Local energies for the three-state quantum Potts model on two triangles that share a side

The bonds ⟨ij⟩ are 1–2, 1–3, 2–3, 2–4, 3–4. Each site has one of three colours. A bond with equal colours has energy J, and each change of one site's colour has amplitude −h. Enclose the lowest eigenvalue E₀ for
  (a) J = 2; h = 3
  (b) J = −4; h = 3
  (c) J = −2; h = 1

Bounds are rounded outwards (lower ones down, upper ones up). Percentages come from the rounded numbers as printed.

(a) No off-diagonal element is positive, so by Perron–Frobenius some ground state is nonnegative and has every symmetry. Up to the site permutations (1 4) and (2 3), and renaming the colours, the amplitudes (with their weights) are ψ₁ on AAAA (3), ψ₂ on AAAB (12), ψ₃ on AABA (12), ψ₄ on AABB (12), ψ₅ on AABC (24), ψ₆ on ABBA (6), ψ₇ on ABBC (6), ψ₈ on ABCA (6). The weight w counts the configurations that share an amplitude. H is symmetric for the squared norm Σ wψ², and ⟨H⟩ = Σ wψ(Hψ)/Σ wψ². On the amplitudes, H acts as
  (Hψ)₁ = 10ψ₁ − 12ψ₂ − 12ψ₃
  (Hψ)₂ = −3ψ₁ + 3ψ₂ − 6ψ₄ − 6ψ₅ − 3ψ₆ − 3ψ₇
  (Hψ)₃ = −3ψ₁ + ψ₃ − 6ψ₄ − 6ψ₅ − 3ψ₆ − 3ψ₈
  (Hψ)₄ = −6ψ₂ − 6ψ₃ + 4ψ₄ − 12ψ₅
  (Hψ)₅ = −3ψ₂ − 3ψ₃ − 6ψ₄ − 4ψ₅ − 3ψ₇ − 3ψ₈
  (Hψ)₆ = −6ψ₂ − 6ψ₃ + 2ψ₆ − 6ψ₇ − 6ψ₈
  (Hψ)₇ = −6ψ₂ − 12ψ₅ − 6ψ₆ + 2ψ₇
  (Hψ)₈ = −6ψ₃ − 12ψ₅ − 6ψ₆
The row sums are −14, −18, −20, −20, −22, −22, −22, −24, so E₀ ≥ −24 (Gershgorin).

For any positive ψ, the lowest level is a weighted average of the entry-by-entry ratios Hψ/ψ, as the overlap of ψ with that nonnegative ground state shows. So the least ratio is a lower bound (Barta), while ⟨H⟩ is an upper bound. ψ = (4, 4, 5, 5, 5, 5, 5, 6) gives Hψ = (−68, −90, −100, −94, −110, −110, −104, −120), with ratios −17, −22.5, −20, −18.8, −22, −22, −20.8, −20. The least gives E₀ ≥ −45/2 = −22.5, and ⟨H⟩ = (−816 − 4320 − 6000 − 5640 − 13200 − 3300 − 3120 − 4320)/(48 + 192 + 300 + 300 + 600 + 150 + 150 + 216) = −3393/163 ≤ −20.8159.

ψ = (12, 15, 16, 16, 18, 18, 18, 20) gives Hψ = (−252, −303, −338, −338, −375, −378, −378, −420), with ratios of about −21, −20.2, −21.125, −21.125, −20.83, −21, −21, −21. The least gives E₀ ≥ −169/8 = −21.125, and ⟨H⟩ = (−9072 − 54540 − 64896 − 64896 − 162000 − 40824 − 40824 − 50400)/(432 + 2700 + 3072 + 3072 + 7776 + 1944 + 1944 + 2400) ≤ −20.8848.

Hence −21.125 ≤ E₀ ≤ −20.8848, a gap of 1.2% of the trial energy's depth below the best unsymmetrized configuration (at 0). Numerically (uncertified) E₀ ≈ −20.8878, so the lower bound has 99% of the slack.

(b) Now
  (Hψ)₁ = −20ψ₁ − 12ψ₂ − 12ψ₃
  (Hψ)₂ = −3ψ₁ − 15ψ₂ − 6ψ₄ − 6ψ₅ − 3ψ₆ − 3ψ₇
  (Hψ)₃ = −3ψ₁ − 11ψ₃ − 6ψ₄ − 6ψ₅ − 3ψ₆ − 3ψ₈
  (Hψ)₄ = −6ψ₂ − 6ψ₃ − 8ψ₄ − 12ψ₅
  (Hψ)₅ = −3ψ₂ − 3ψ₃ − 6ψ₄ − 10ψ₅ − 3ψ₇ − 3ψ₈
  (Hψ)₆ = −6ψ₂ − 6ψ₃ − 4ψ₆ − 6ψ₇ − 6ψ₈
  (Hψ)₇ = −6ψ₂ − 12ψ₅ − 6ψ₆ − 4ψ₇
  (Hψ)₈ = −6ψ₃ − 12ψ₅ − 6ψ₆
The row sums are −44, −36, −32, −32, −28, −28, −28, −24, so E₀ ≥ −44.

ψ = (5, 3, 3, 3, 2, 2, 2, 2) gives Hψ = (−172, −102, −90, −84, −68, −68, −62, −54), with ratios −34.4, −34, −30, −28, −34, −34, −31, −27. The least gives E₀ ≥ −172/5 = −34.4, and ⟨H⟩ = (−2580 − 3672 − 3240 − 3024 − 3264 − 816 − 744 − 648)/(75 + 108 + 108 + 108 + 96 + 24 + 24 + 24) = −5996/189 ≤ −31.7248.

ψ = (19, 11, 9, 9, 7, 7, 7, 6) gives Hψ = (−620, −360, −291, −276, −223, −226, −220, −180), with ratios of about −32.63, −32.73, −32.33, −30.67, −31.86, −32.29, −31.43, −30. The least gives E₀ ≥ −360/11 ≥ −32.7273, and ⟨H⟩ = (−35340 − 47520 − 31428 − 29808 − 37464 − 9492 − 9240 − 6480)/(1083 + 1452 + 972 + 972 + 1176 + 294 + 294 + 216) ≤ −32.0130.

Hence −32.7273 ≤ E₀ ≤ −32.0130, a gap of 5.9% of the trial energy's depth below the best unsymmetrized configuration (at −20). Numerically E₀ ≈ −32.0447, so the lower bound has 96% of the slack.

(c) Now
  (Hψ)₁ = −10ψ₁ − 4ψ₂ − 4ψ₃
  (Hψ)₂ = −ψ₁ − 7ψ₂ − 2ψ₄ − 2ψ₅ − ψ₆ − ψ₇
  (Hψ)₃ = −ψ₁ − 5ψ₃ − 2ψ₄ − 2ψ₅ − ψ₆ − ψ₈
  (Hψ)₄ = −2ψ₂ − 2ψ₃ − 4ψ₄ − 4ψ₅
  (Hψ)₅ = −ψ₂ − ψ₃ − 2ψ₄ − 4ψ₅ − ψ₇ − ψ₈
  (Hψ)₆ = −2ψ₂ − 2ψ₃ − 2ψ₆ − 2ψ₇ − 2ψ₈
  (Hψ)₇ = −2ψ₂ − 4ψ₅ − 2ψ₆ − 2ψ₇
  (Hψ)₈ = −2ψ₃ − 4ψ₅ − 2ψ₆
The row sums are −18, −14, −12, −12, −10, −10, −10, −8, so E₀ ≥ −18.

ψ = (3, 2, 1, 1, 1, 1, 1, 1) gives Hψ = (−42, −23, −14, −14, −11, −12, −12, −8), with ratios −14, −11.5, −14, −14, −11, −12, −12, −8. The least gives E₀ ≥ −14, and ⟨H⟩ = (−378 − 552 − 168 − 168 − 264 − 72 − 72 − 48)/(27 + 48 + 12 + 12 + 24 + 6 + 6 + 6) = −574/47 ≤ −12.2127.

ψ = (20, 8, 6, 5, 4, 4, 4, 3) gives Hψ = (−256, −102, −75, −64, −47, −50, −48, −36), with ratios −12.8, −12.75, −12.5, −12.8, −11.75, −12.5, −12, −12. The least gives E₀ ≥ −64/5 = −12.8, and ⟨H⟩ = (−15360 − 9792 − 5400 − 3840 − 4512 − 1200 − 1152 − 648)/(1200 + 768 + 432 + 300 + 384 + 96 + 96 + 54) = −2328/185 ≤ −12.5837.

Hence −12.8 ≤ E₀ ≤ −12.5837, a gap of 8.4% of the trial energy's depth below the best unsymmetrized configuration (at −10). Numerically E₀ ≈ −12.6055, so the lower bound has 90% of the slack.